A moment hierarchy for spins 1/2 on a polyhedron of 3 triangles, 9 quadrilaterals, 3 pentagons and 1 hexagon

All 19 sites have spin s = 1/2. H = Σ J Sᵢ·Sⱼ over 33 bonds:
J = 1 on the path 1–2–…–19, 1–5, 1–9, 2–12, 3–17, 4–6, 4–18, 5–8, 6–19, 7–10, 9–11, 10–15, 11–14, 13–16, 13–17, 16–19
It has 524,288 states and 6 site symmetries. Enclose its ground-state energy E₀.

Bounds are rounded outwards (lower ones down, upper ones up). Gaps and percentages come from the printed bounds.

Luttinger–Tisza. As a matrix, J + diag(μ) ⪰ 0 for μ = 2.9 on {1,3,12}, 2.82 on {2}, 2.32 on {4,5,9,11,13,17}, 3.72 on {6,10,16} and 2.95 on {7,8,14,15,18,19}. Then H + ½Σ μSᵢ² is a sum of squares, and E₀ ≥ −½Σ μ s(s+1) = −½(3×2.9×0.75 + 2.82×0.75 + 6×2.32×0.75 + 3×3.72×0.75 + 6×2.95×0.75) ≥ −20.363. With s² instead, unentangled states have ⟨H⟩ ≥ −6.788.

Or split H into solvable pieces and their symmetry images, and add up the minima. S(A) sums the spins on the sites A:
  S₁·S(2,5,9) ≥ −(1/2)×(3/2 + 1) = −1.25; likewise S₃·S(2,4,17) and S₁₂·S(2,11,13)
  S₈·S(5,7,9) ≥ −(1/2)×(3/2 + 1) = −1.25; likewise S₁₄·S(11,13,15) and S₁₈·S(4,17,19)
  0.5 S(4,5,6)² ≥ 0.5×(1/2)×(3/2) = 0.375; likewise S(9,10,11)² and S(13,16,17)²
  S₆·S(7,19) ≥ −(1/2)×(1 + 1) = −1; likewise S₁₀·S(7,15) and S₁₆·S(15,19)
Subtract the squares' s(s+1) terms, 4.5×0.75 = 3.375. So E₀ ≥ −3×1.25 − 3×1.25 + 3×0.375 − 3×1 − 3.375 = −12.75. Luttinger–Tisza's optimum would make S₈·S(5,7,9) ≈ −2.21, below its minimum.

Singlets on 1–9, 2–12, 3–17, 4–18, 6–19, 7–8, 10–15, 11–14, 13–16 give E₀ ≤ −9×0.75 = −6.75.

Matrix-product states of spin 1/2 keeping 10, 30, 100 and 246 multiplets (3 s) certify E₀ ≤ −10.544, −10.704, −10.718 and −10.718. From below, minimize ⟨H⟩ over moments that obey ⟨O†O⟩ ≥ 0 for O in a growing span of operators, and two commutator conditions that any ground state meets. Quadratics are Sᵢ·Sⱼ, Sᵢ×Sⱼ and the symmetric traceless tensors SᵢᵃSⱼᵇ. Gaps are relative to the best trial energy, −10.718:
  the identity and the 19 spins, which is Luttinger–Tisza with the best μ (37 moments, <0.1 s): E₀ ≥ −20.337, gap 90%
  + quadratics on the 33 bonds (271 moments, <0.1 s): E₀ ≥ −11.475, gap 7.1%
  + quadratics on 90 pairs within distance 2 (1384 moments, 1 s): E₀ ≥ −11.268, gap 5.1%
  + ⟨[H, Sᵢ·Sⱼ×Sₖ]⟩ = 0 on connected sites (1384 moments, 1 s): E₀ ≥ −11.255, gap 5.0%
  + ⟨[O†, [H, O]]⟩ ≥ 0 on bonds (1384 moments, 2 s): E₀ ≥ −11.150, gap 4.0%
So −0.5869 ≤ E₀/19 ≤ −0.5641. Entanglement gains at least −6.788 + 10.718 = 3.93, and the enclosure's width, 0.432, is 11% of that.

The quadratics gain 9.069 in reaching −11.268. That bound falls to −11.352 (under 1% of the gain lost) without Sᵢ·Sⱼ, falls to −11.521 (3% of the gain lost) without Sᵢ×Sⱼ and falls to −11.274 (under 1% of the gain lost) without the tensors.

Uncertified mean ⟨Sᵢ·Sⱼ⟩ in the last relaxation (trial state in brackets), for 42 of the 171 pairs:
  distance 1: −0.340 (−0.310) on 3 pairs like 1–2, −0.414 (−0.419) on 6 pairs like 1–5, −0.050 (0.063) on 3 pairs like 4–5, −0.265 (−0.283) on 6 pairs like 4–6, −0.419 (−0.423) on 6 pairs like 4–18, −0.382 (−0.364) on 6 pairs like 6–7, −0.365 (−0.347) on 3 pairs like 7–8
  distance 2: 0.095 (0.096) on 3 pairs like 1–3
  distance 3: −0.184 (−0.178) on 3 pairs like 1–7
  distance 4: 0.137 (0.108) on 3 pairs like 1–16
The pieces' gap of 19% arises as the trial state's unrounded correlations give S₁·S(2,5,9) ≈ −1.15 against −1.25, S₈·S(5,7,9) ≈ −1.19 against −1.25, 0.5 S(4,5,6)² ≈ 0.62 against 0.375 and S₆·S(7,19) ≈ −0.73 against −1.

With ⟨H⟩ at most the trial energy, quadratics and commutators certify that in any ground state ⟨Sᵢ·Sⱼ⟩, averaged over the 3 pairs like 4–5, is in [−0.331, 0.19], which leaves its sign open. Likewise S(S+1) ≤ 4.5, so the total spin is at most 3/2.